The order of the levels of an ion with a frozen exponential core

In the continuum in three dimensions, H = −½∇² + V(r) in atomic units, with V(r) = −6/r − 2(1/r + 6)e^(−12r). A level's label starts with its number of radial nodes plus ℓ + 1. In what order do the lowest levels come, and how short a proof does each step have?

Bounds are rounded outwards (lower ones down, upper ones up), and each staircase's heights away from the curve that it bounds, sometimes with an extra margin. Gaps between levels come from the printed numbers.

At a fixed energy ε, w = √r times the radial function obeys w″ = Qw in the variable ln r, with Q = (ℓ + ½)² + 2r²(V − ε). By Sturm's theorem its zeros count the sector's levels below ε, and raising Q can only remove zeros. So a staircase above Q can prove that one level is below ε, and a staircase below Q that the next is above. The table lists consecutive levels from a validated integration, with the running number of states, not counting spin. It then gives the gap to the next level, between the middles of their intervals and relative to the lower one's binding energy, a separating ε, and the fewest steps found for the two staircases, with at most 60 each and round radii.

level | E between | states | gap | ε | steps
1s | −23.59 and −23.58 | 1 | 79% | −11 | 5 + 4
2s | −5.016 and −5.015 | 2 | 8.4% | −4.7 | 50 + 57
2p | −4.595 and −4.594 | 5 | 53% | −3.4 | 6 + 7
3s | −2.146 and −2.145 | 6 | 5.4% | – | none found
3p | −2.0298 and −2.0297 | 9 | 1.4% | – | none found
3d | −2.0011 and −2.0010 | 14 | 41% | −1.8 | 10 + 7
4s | −1.1851 and −1.1850 | 15 | 4.0% | – | none found
4p | −1.1378 and −1.1377 | 18 | 1.1% | – | none found
4d | −1.1257 and −1.1256 | 23 | – | – | –

Three of these pairs of staircases are written out below. On a step of height ±k², let a be k times its length in ln r. Then y = w′/w becomes k(y + k tanh a)/(k + y tanh a) for +k², and k(y − k tan a)/(k + y tan a) for −k². A finite first step starts w at y = k, and the last step adds a zero if it's entered with y < −k. A wall is an infinitely high step, which starts w at zero or ends the count. Each row gives the radius where a step ends, its height (proved in interval arithmetic), a, the new y and the zeros so far. The proof itself uses unrounded a and y.

For 1s < −11, Q = 0.25 − 12r + 22r² + (−4r − 24r²)e^(−12r), and a staircase above Q must give at least one zero:
r | height | a | y | zeros
0.043 | 0.26 | – | 0.5099 | 0
0.1 | −0.35 | 0.4993 | 0.1274 | 0
0.42 | −0.92 | 1.376 | −2.834 | 0
0.82 | 5.21 | 1.527 | 5.832 | 1
∞ | wall | – | – | 1

For 2s > −11, Q = 0.25 − 12r + 22r² + (−4r − 24r²)e^(−12r), and a staircase below Q must give at most one zero:
r | height | a | y | zeros
0.0135 | 0.04 | – | 0.2000 | 0
0.051 | −0.45 | 0.8916 | −0.4608 | 0
0.67 | −1.51 | 3.165 | −0.4935 | 1
∞ | 2.08 | – | k ≈ 1.442 | 1

For 2p < −3.4, Q = 2.25 − 12r + 6.8r² + (−4r − 24r²)e^(−12r), and a staircase above Q must give at least one zero:
r | height | a | y | zeros
0.19 | 2.26 | – | 1.503 | 0
0.35 | 0.05 | 0.1366 | 0.8018 | 0
0.51 | −1.18 | 0.4090 | 0.2508 | 0
1.25 | −2.11 | 1.302 | −3.089 | 0
2 | 5.46 | 1.098 | 21.25 | 1
∞ | wall | – | – | 1

For 3s > −3.4, Q = 0.25 − 12r + 6.8r² + (−4r − 24r²)e^(−12r), and a staircase below Q must give at most two zeros:
r | height | a | y | zeros
0.012 | 0.06 | – | 0.2449 | 0
0.042 | −0.37 | 0.7620 | −0.2424 | 0
0.095 | −1.02 | 0.8243 | −1.802 | 0
0.39 | −3.45 | 2.623 | −0.4777 | 1
1.65 | −5.05 | 3.241 | −0.7179 | 2
2.2 | −1.04 | 0.2934 | −1.303 | 2
∞ | 6.76 | – | k ≈ 2.600 | 2

For 3d < −1.8, Q = 6.25 − 12r + 3.6r² + (−4r − 24r²)e^(−12r), and a staircase above Q must give at least one zero:
r | height | a | y | zeros
0.42 | 6.26 | – | 2.502 | 0
0.64 | 1.81 | 0.5667 | 1.634 | 0
0.84 | 0.04 | 0.05439 | 1.139 | 0
1.05 | −1.29 | 0.2534 | 0.6707 | 0
1.3 | −2.38 | 0.3295 | 0.1246 | 0
2.05 | −3.22 | 0.8173 | −1.665 | 0
2.5 | −1.24 | 0.2210 | −2.884 | 0
3.1 | 3.65 | 0.4110 | −5.190 | 0
4.3 | 21.22 | 1.507 | 47.71 | 1
∞ | wall | – | – | 1

For 4s > −1.8, Q = 0.25 − 12r + 3.6r² + (−4r − 24r²)e^(−12r), and a staircase below Q must give at most three zeros:
r | height | a | y | zeros
0.012 | 0.06 | – | 0.2449 | 0
0.04 | −0.35 | 0.7123 | −0.1959 | 0
0.1 | −1.11 | 0.9654 | −2.349 | 0
0.44 | −4.37 | 3.097 | −2.149 | 1
2.85 | −9.76 | 5.837 | −0.4918 | 3
3.8 | −4.71 | 0.6243 | −2.456 | 3
∞ | 6.63 | – | k ≈ 2.575 | 3